Barta's bound for the XY model on a polyhedron of 12 triangles and 8 quadrilaterals

For 16 spins 1/2, H = Σ (−SᵢˣSⱼˣ − SᵢʸSⱼʸ) over 34 bonds: the path 1–2–…–16, 1–4, 1–7, 1–9, 2–4, 2–10, 3–12, 3–13, 4–6, 5–13, 5–15, 6–15, 7–9, 8–15, 8–16, 9–11, 10–12, 11–16, 12–14, 14–16. Bound the lowest energy E with total Sᶻ = 0, and the step from E to the lowest energy with Sᶻ = 1.

Bounds are rounded outwards (lower ones down, upper ones up) unless marked “about”, and the stars' minima are rounded down. Errors and the step's range come from the printed bounds.

Every exchange element is −1/2, though the graph has odd loops, so E ≥ min Hψ/ψ for any ψ > 0 on the 12,870 configurations with 8 spins down. If a counts antiparallel bonds, ψ = 1 has Hψ/ψ = −0.5a. As a is at most 28 and averages 34×2×8×8/(16×15) = 272/15, −14 ≤ E ≤ −9.066.

Take ψ = tᵃ with t = 1.11. Exchanging an antiparallel bond's spins adds −½t^(the change in a) to the diagonal energy. The worst configuration at each a:
a | configurations | down spins of the worst | Hψ/ψ
28 | 2 | {1,3,5,6,8,10,11,14} | −½(4t⁻² + 8t⁻³ + 8t⁻⁴ + 8t⁻⁵) ≥ −9.557
26 | 8 | {1,2,3,5,6,8,11,14} | −½(t² + 2t⁻¹ + 5t⁻² + 7t⁻³ + 5t⁻⁴ + 6t⁻⁵) ≥ −9.533
25 | 32 | {2,3,5,6,8,9,11,14} | −½(t + 1 + 4t⁻¹ + 8t⁻² + 8t⁻³ + 2t⁻⁴ + t⁻⁵) ≥ −9.984
24 | 112 | {2,4,5,7,8,11,12,14} | −½(12t⁻¹ + 12t⁻²) ≥ −10.276
23 | 280 | {2,4,5,8,9,11,12,14} | −½(2t + 3 + 8t⁻¹ + 7t⁻² + 2t⁻³ + t⁻⁴) ≥ −10.115
22 | 676 | {2,4,6,7,8,11,12,14} | −½(t² + 4t + 2 + 8t⁻¹ + 7t⁻²) ≥ −10.281
21 | 1360 | {1,4,5,8,9,11,12,14} | −½(t² + 6t + 4 + 5t⁻¹ + 5t⁻²) ≥ −10.228
20 | 1706 | {2,3,5,7,8,10,12,15} | −½(3t² + 8t + 2 + 4t⁻¹ + 3t⁻²) ≥ −10.308
19 | 1752 | {1,4,5,8,9,11,12,13} | −½(t³ + 4t² + 6t + 4 + 3t⁻¹ + t⁻²) ≥ −10.236
18 | 1864 | {2,3,6,7,8,10,12,15} | −½(6t² + 12t) ≥ −10.357
17 | 1808 | {2,3,5,7,8,9,10,13} | −½(2t⁴ + 2t³ + 2t² + 7t + 3 + t⁻¹) ≥ −9.954
16 | 1298 | {3,5,7,8,9,10,12,13} | −½(2t⁴ + 4t³ + 4t² + 4t + 2) ≥ −9.938
15 | 800 | {4,5,6,7,9,10,11,12} | −½(t⁶ + t⁵ + t⁴ + 3t³ + 2t² + 5t + 1 + t⁻¹) ≥ −9.546
14 | 564 | {5,6,7,9…13} | −½(2t⁶ + 8t³ + 4t²) ≥ −9.806
13 | 264 | {1,4,6,7,9,10,11,12} | −½(t⁶ + 2t⁵ + t⁴ + 2t³ + 3t² + 3t + t⁻¹) ≥ −8.711
12 | 248 | {3,7…13} | −½(4t⁵ + 4t⁴ + 4t²) ≥ −8.871
11 | 32 | {1…8} | −½(t⁶ + t⁵ + 3t³ + 3t² + t + 2t⁻¹) ≥ −7.134
10 | 56 | {1,2,3,4,6,7,8,9} | −½(3t⁵ + 3t⁴ + 3t³ + t²) ≥ −7.473
9 | 8 | {1,2,3,4,9,10,11,12} | −½(t⁶ + 4t⁵ + 2t⁴ + 2t³) ≥ −7.192
So E ≥ −10.357. Raising t worsens the row a = 18, and lowering it a = 22. Numerically, those values of a hold 11% and 12% of the true state's weight.

For comparison, a star of d bonds with Sᶻ = m has its lowest level at −Δ/4 − ½√((d+1)²/4 + (Δ² − 1)m²) if |m| ≤ (d − 1)/2, where Δ = 0 is the zz coupling. Its polarized states, at Δd/4, lie higher. H is half the sum of the stars of 4 and 5 bonds around every site, with the minima −½√(2.5² − 1×0.5²) and −6/4, so E ≥ ½(−12×1.225 − 4×1.5) = −10.35.

The eigenvector certifies −9.57355 ≤ E ≤ −9.57354. Barta's and Rayleigh's bounds, each optimized, with parameters counted after symmetry and errors relative to that upper end:
  tᵃ (1 parameter): −10.318 (7.8%) and −9.522 (0.54%)
  a factor per bond (6 parameters, 0.1 s): −10.167 (6.2%) and −9.532 (0.43%)
  + pairs at distance 2 (16 parameters, 0.2 s): −9.824 (2.6%) and −9.5707 (0.030%)
  + all pairs (19 parameters, 0.2 s): −9.724 (1.6%) and −9.5722 (0.014%)
Rayleigh's best t is about 1.143, and at its unrounded value Barta's bound is about −10.8.

With 7 spins down, such functions give [−9.56, −9.4162]. So by them alone the step lies between −9.56 + 9.5722 = 0.0122 and −9.4162 + 9.724 = 0.3078. That sector's eigenvector certifies [−9.41753, −9.41752], and the two eigenvectors narrow the difference to [0.15601, 0.15603].